A donor with mass ratio 5, m = 2: a moment bootstrap for the energy, and which identities to add

An electron moves at distance r from a charge 1 fixed at the origin, and at distance ρ from the z axis. Its mass is 5 along z and 1 across, so throughout, the z terms of ∇² and of products of gradients are divided by 5. E is the lowest level with angular momentum 2 about the z axis. In the crystal's effective atomic units
  H = −∇²/2 + V, with V = −1/r.
A large variational calculation gives E ≈ −0.0661931 (computed), and the continuum for this symmetry starts at 0. The task is to prove a lower bound without a basis set.

The configurations are 0 ≤ ρ ≤ r. The lowest state is unique and has no nodes beyond those that its symmetry forces, so it is χ times a function of r and ρ, where χ = (x + iy)². As ∇²χ = 0, ∇²(χf) = χΔf, where Δf = ∇²f + 2∇χ·∇f/χ. Then
  |∇r|² = 1/5 + 4ρ²/(5r²), |∇ρ|² = 1, ∇r·∇ρ = ρ/r, Δr = 6/r − 4ρ²/(5r³), Δρ = 5/ρ.

Let ψ be the lowest state, ⟨X⟩ the mean of X with weight |ψ|², and g = ∇ ln(ψ/χ). For any function f, ⟨f(H − E)⟩ = 0, which after integrating by parts reads
  ⟨f|g|²/2 + f(V − E) − Δf/4⟩ = 0.
For any vector field Y, integrating by parts gives
  ⟨Y·g + div Y/2⟩ = 0,
where div includes the weight |χ|², so that div(h∇v) = ∇h·∇v + hΔv. Here Y and ∇f must stay bounded near the charges, have no jumps, and grow at most like a power, so that no boundary term is left. The bootstrap keeps a few of these identities, forgets that they come from a wave function, and allows any probability distribution of the configuration and of g that satisfies them. The bound is the lowest energy of any allowed distribution. An identity that this distribution already satisfies can't improve it alone. One that it violates may not either, if other distributions tie with it. To prove a bound, add the identities with multipliers, so that f and Y become sums, and κ multiplies the virial theorem, ⟨|g|²/2 − V′/2⟩ = 0, where V′ is the derivative of V with respect to a dilation, which multiplies each term by its degree in length. Completing the square in g gives
  ⟨f(V − E) − κV′/2 − Δf/4 + div Y/2 − |Y|²/(2(f + κ))⟩ ≤ 0, provided that f ≥ 0 and f + κ ≥ 0.
So if the function in these brackets is nowhere negative with E₀ in place of E, then (E − E₀)⟨f⟩ ≥ 0, and E ≥ E₀. “Proved” means that this was verified rigorously for all configurations by Bernstein subdivision. Proved bounds are rounded down, and the gaps and their percentages come from the bounds and E as printed. Limits are for ε → 0⁺, and a vanishing probability can still add to a mean that is large there. The distributions are rounded, so they meet even the kept identities only to within about 3% of their terms.

Each round scans a list of 17 simple identities for single additions, taking each f with its matching Y. It also looks for groups, by adding all the identities up to some degree and, if they gain, dropping the least useful in turn. It sets aside additions that gain too little, are numerically doubtful, or would bring more than 6 new identities or 17 in all. Of the rest it keeps the one with the largest estimate of ln(old gap/new gap)/(n + 1), even if another has a better bound. Here n is the number of identities added, and the gap is to the computed E. Any other additions shown are picked afterwards, and only if their bounds are worse and don't nearly tie. The tests on the distributions also come afterwards, and play no part in the choice.

Start with (1) and (2):
  (1) f = 1: ⟨|g|²⟩/2 − ⟨1/r⟩ − E = 0.
  (2) Y = ∇r: ⟨∇r·g⟩ + 3⟨1/r⟩ − 2⟨ρ²/r³⟩/5 = 0.
With f = 1 and Y = 0.385∇r, E ≥ −0.0742 is proved, which leaves a gap of 0.0080 to the computed E.
The allowed distribution with the lowest energy is about this one (computed), which no wave function has:
  probability 0.74 at r = 5, ρ = 5 (perpendicular to the axis), with g = −0.385∇r
  probability 0.26 at r = 1/ε, ρ = 1/ε (far away, perpendicular to the axis), with g = −0.385∇r

Round 1. Some of the candidate identities, tested on this distribution with E = −0.0742:
  (3) f = r²: ⟨r²|g|²⟩/2 − 31/10 − ⟨r⟩ − E⟨r²⟩ = 0.
    Here the left side tends to +∞.
  (4) Y = r²∇r: ⟨r²∇r·g⟩ + 16⟨r⟩/5 + 2⟨ρ²/r⟩/5 = 0.
    Here the left side tends to −∞.
  (5) Y = ρ∇ρ: ⟨ρ∇ρ·g⟩ + 3 = 0.
    Here the left side tends to −∞.
  (6) f = r: ⟨r|g|²⟩/2 − 3⟨1/r⟩/2 + ⟨ρ²/r³⟩/5 − 1 − E⟨r⟩ = 0.
    Here the left side tends to +∞.
  (7) Y = r∇r: ⟨r∇r·g⟩ + 31/10 = 0.
    Here the left side tends to −∞.
  (8) f = ρ²: ⟨ρ²|g|²⟩/2 − 3 − ⟨ρ²/r⟩ − E⟨ρ²⟩ = 0.
    Here the left side tends to +∞.
  (9) Y = ρ²∇r: ⟨ρ²∇r·g⟩ + 4⟨ρ²/r⟩ − 2⟨ρ⁴/r³⟩/5 = 0.
    Here the left side tends to −∞.
  (10) The virial theorem, from ⟨[H, G]⟩ = 0 for the generator G of dilations: ⟨|g|²⟩/2 − ⟨1/r⟩/2 = 0.
    Here the left side is 0.0741 − 0.0740 ≈ 0.0001.
Adding identities to those kept so far would give (computed):
  (3) and (4): no gain (meaning under about 1% of what is left to gain)
  (5), (6) and (7): E ≥ −0.0705
  (8) and (9): no gain
  (10): no gain
Keep (5), (6) and (7). Leaving one of them out would give, for example (computed):
  (6) and (7) alone: no gain
  (5) and (6) alone: no gain
With f = 1 + 2.39r and Y = (1.7 + 2r)∇r − 1.103ρ∇ρ, E ≥ −0.0706 is proved, which leaves a gap of 0.0044.
The allowed distribution with the lowest energy is about this one (computed), which no wave function has:
  probability 1 at r = 5.55, ρ = 5.55 (perpendicular to the axis), with g = −0.897∇r + 0.429∇ρ
  probability 1.1ε at r = 1/ε, ρ = 1/ε (far away, perpendicular to the axis), with g = −0.837∇r + 0.462∇ρ
  probability 0.59ε at r = 1/ε, ρ = 0 (far away, along the axis), with g = −0.837∇r

Round 2. Some of the candidate identities, tested on this distribution with E = −0.0706:
  (8) as above.
    Here the left side tends to +∞.
  (9) as above.
    Here the left side tends to −∞.
  (3) as above.
    Here the left side tends to +∞.
  (4) as above.
    Here the left side tends to −∞.
  (11) f = rρ²: ⟨rρ²|g|²⟩/2 − 3⟨r⟩ − 5⟨ρ²/r⟩/2 + ⟨ρ⁴/r³⟩/5 − ⟨ρ²⟩ − E⟨rρ²⟩ = 0.
    Here the left side tends to +∞.
  (12) Y = rρ²∇r: ⟨rρ²∇r·g⟩ + 41⟨ρ²⟩/10 = 0.
    Here the left side tends to −∞.
Adding identities to those kept so far would give (computed):
  (8) and (9): no gain
  (3) and (4): E ≥ −0.0687
  (11) and (12): no gain
Keep (3) and (4). Leaving one of them out would give, for example (computed):
  (3) alone: E ≥ −0.0698
With f = 1 − 0.018r + 0.0108r² and Y = (0.376 + 0.1r + 0.004r²)∇r − 0.0977ρ∇ρ, E ≥ −0.0688 is proved, which leaves a gap of 0.0026.
The allowed distribution with the lowest energy is about this one (computed), which no wave function has:
  probability 0.943 at r = 7.6, ρ = 7.6 (perpendicular to the axis), with g = −0.919∇r + 0.499∇ρ
  probability 0.046 at r = 11.65, ρ = 0.25 (at 1° to the axis), with g = −0.924∇r + 0.011∇ρ
  probability 0.006 at r = 0.5, ρ = 0.5 (perpendicular to the axis), with g = −0.43∇r + 0.049∇ρ
  probability 0.005 at r = 0.3, ρ = 0.3 (perpendicular to the axis), with g = −0.408∇r + 0.029∇ρ
  probability 9.6ε² at r = 1/ε, ρ = 1/ε (far away, perpendicular to the axis), with g = −0.37∇r

Round 3. Some of the candidate identities, tested on this distribution with E = −0.0688:
  (9) as above.
    Here the left side is −26.4 + 28.7 − 2.9 ≈ −0.6.
  (13) f = r³: ⟨r³|g|²⟩/2 − 24⟨r⟩/5 − 3⟨ρ²/r⟩/5 − ⟨r²⟩ − E⟨r³⟩ = 0.
    Here the left side tends to +∞.
  (14) Y = r³∇r: ⟨r³∇r·g⟩ + 33⟨r²⟩/10 + 4⟨ρ²⟩/5 = 0.
    Here the left side tends to −∞.
  (8) as above.
    Here the left side is 5.46 − 3.00 − 7.17 + 4.41 ≈ −0.30.
Adding identities to those kept so far would give (computed):
  (13) and (14): E ≥ −0.06865
  (8) and (9): E ≥ −0.06732
Keep (8) and (9). Leaving one of them out would give, for example (computed):
  (9) alone: no gain
  (8) alone: E ≥ −0.06766
With f = 1 + 0.042r + 0.015r² − 0.015ρ² and Y = (0.406 + 0.12r + 0.0008r² − 0.0008ρ²)∇r − 0.1046ρ∇ρ, E ≥ −0.06737 is proved, which leaves a gap of 0.0012.
One more round was tried, but did not end in a better proved bound.

With 9 identities, the gap is 15% of the first one, and 1.8% of the binding energy.